Grand potential of free fermions on the hexagonal close-packed lattice with two types of bond at T = 1/2

The infinite hexagonal close-packed lattice has sites A and B in each cell (r₁,r₂,r₃). With a bare letter meaning cell 0, the bonds of type 1 are the translates of A–A(1,0,0), A–A(0,1,0), A–A(1,−1,0), A–B, A–B(1,0,0), A–B(0,1,0), B–B(1,0,0), B–B(0,1,0) and B–B(1,−1,0); those of type 2 are the translates of A–B(0,0,−1), A–B(1,0,−1) and A–B(0,1,−1). Spinless fermions hop with the one-particle matrix h, whose elements are −2 on type 1 and −1 on type 2, with site energies −1 measured from the chemical potential. With Boltzmann's constant 1, bound W = −1/2 − T ln 2 − Ω, where Ω is the grand potential per site.

Bounds are rounded outwards (lower ones down, upper ones up), and the gaps between them come from the printed numbers.

Over h's eigenvalues ε, Ω = ⟨ε⟩/2 − T⟨ln 2cosh(ε/2T)⟩. So W is the mean of g(x) = (1/2) ln cosh(√x) over the spectrum of x = h². As a sum of T ln(1 + x/ν²) over Matsubara frequencies ν, g has derivatives of alternating sign. The largest absolute row sum of h is 22, so x ≤ 484.

Summing the squares in a row of hᵏ gives the diagonal of h²ᵏ.
h²: 9×2² + 4×1² = 40; h⁴: 40² + 3×20² + 6×17² + 3×16² + 3×10² + 15×8² + 2×6² + 12×4² + 12×2² = 6874.

For k = 0, 1, …, the moments mₖ = ⟨xᵏ⟩ begin 1, 40, 6874, 1892716, 611793658, 214938833560, 79757250849040. The means of (484 − x)xᵏ begin 444, 12486, 1434300, 304280886, 81169296912, 24273144594000.

A Gauss, Radau or Lobatto rule replaces the spectrum by a few weighted nodes with the same moments up to order K, fixing none, one or both ends of x's range as nodes. The others are the roots of a polynomial that is orthogonal under the weight which vanishes at those ends. The rule integrates a Hermite interpolant of g, whose remainder has one sign, so rules with a node at 0 give lower bounds and the others upper bounds.
K = 1: Lobatto gives (111/121) g(0) + (10/121) g(484), so W ≥ 0.880.
   Gauss gives g(40), so W ≤ 2.816.
K = 2: Radau gives 0.7672 g(0) + (800/3437) g(3437/20), so W ≥ 1.444.
   Radau gives 0.9739 g(2081/74) + 0.02606 g(484) ≈ 2.245 + 0.278, so W ≤ 2.523.
K = 3: Lobatto gives 0.6928 g(0) + 0.294463 g(114.873) + 0.01276 g(484) ≈ 0 + 1.4760 + 0.1359, so W ≥ 1.611.
   Gauss, from the roots of 879x² − 269626x + 4742794, gives 0.9210 g(18.73) + 0.07897 g(288.0) ≈ 1.674 + 0.643, so W ≤ 2.317.
K = 4: Radau, from the roots of x² − 402.76x + 21896, gives 0.5782 g(0) + 0.3754 g(64.79) + 0.04638 g(338.0) ≈ 0 + 1.381 + 0.410, so W ≥ 1.791.
   Radau, from the roots of x² − 243.6785x + 3622.228, gives 0.89382 g(15.903) + 0.0999363 g(227.776) + 0.006246 g(484) ≈ 1.473 + 0.719 + 0.067, so W ≤ 2.259.

Gaps are relative to the last row's midpoint, W ≈ 2.07, and some odd K are skipped.
K | W ≥ | W ≤ | gap/W
5 | 1.871 | 2.210 | 16%
6 | 1.940 | 2.185 | 12%
7 | 1.972 | 2.159 | 9.0%
8 | 1.998 | 2.143 | 7.0%
10 | 2.023 | 2.115 | 4.4%
12 | 2.038 | 2.098 | 2.9%
14 | 2.048 | 2.088 | 1.9%
These rules and 14 exact moments took 0.4 s. The high-temperature series begins 10 − 3437/12 + 946358/45 − 742892299/360 ≈ −2.043×10⁶, with growing terms. At K = 8, knowing only x ≤ 968 gives W ≤ 2.154, and having no ceiling W ≤ 2.159, which multiply the gap by 1.1 and 1.1.

Now reverse the hopping's sign on the A–A(0,1,0) and A–B(0,0,−1) bonds.
At A, h²: 9×2² + 4×1² = 40; h⁴: 40² + 20² + 16² + 2×12² + 12×8² + 2×7² + 6² + 12×4² + 16×2² + 4×1² = 3706.
At B, h²: 9×2² + 4×1² = 40; h⁴: 40² + 20² + 2×17² + 16² + 4×15² + 2×12² + 12×8² + 6² + 12×4² + 16×2² = 5082.
The moments become 1, 40, 4394, 704188, 134927834, 28496089080, …, first differing at m₂. With the same K for both models, it takes K = 7 to prove that this lowers Ω, by W ≥ 2.1592 against the old bound to more digits, W ≤ 2.1589.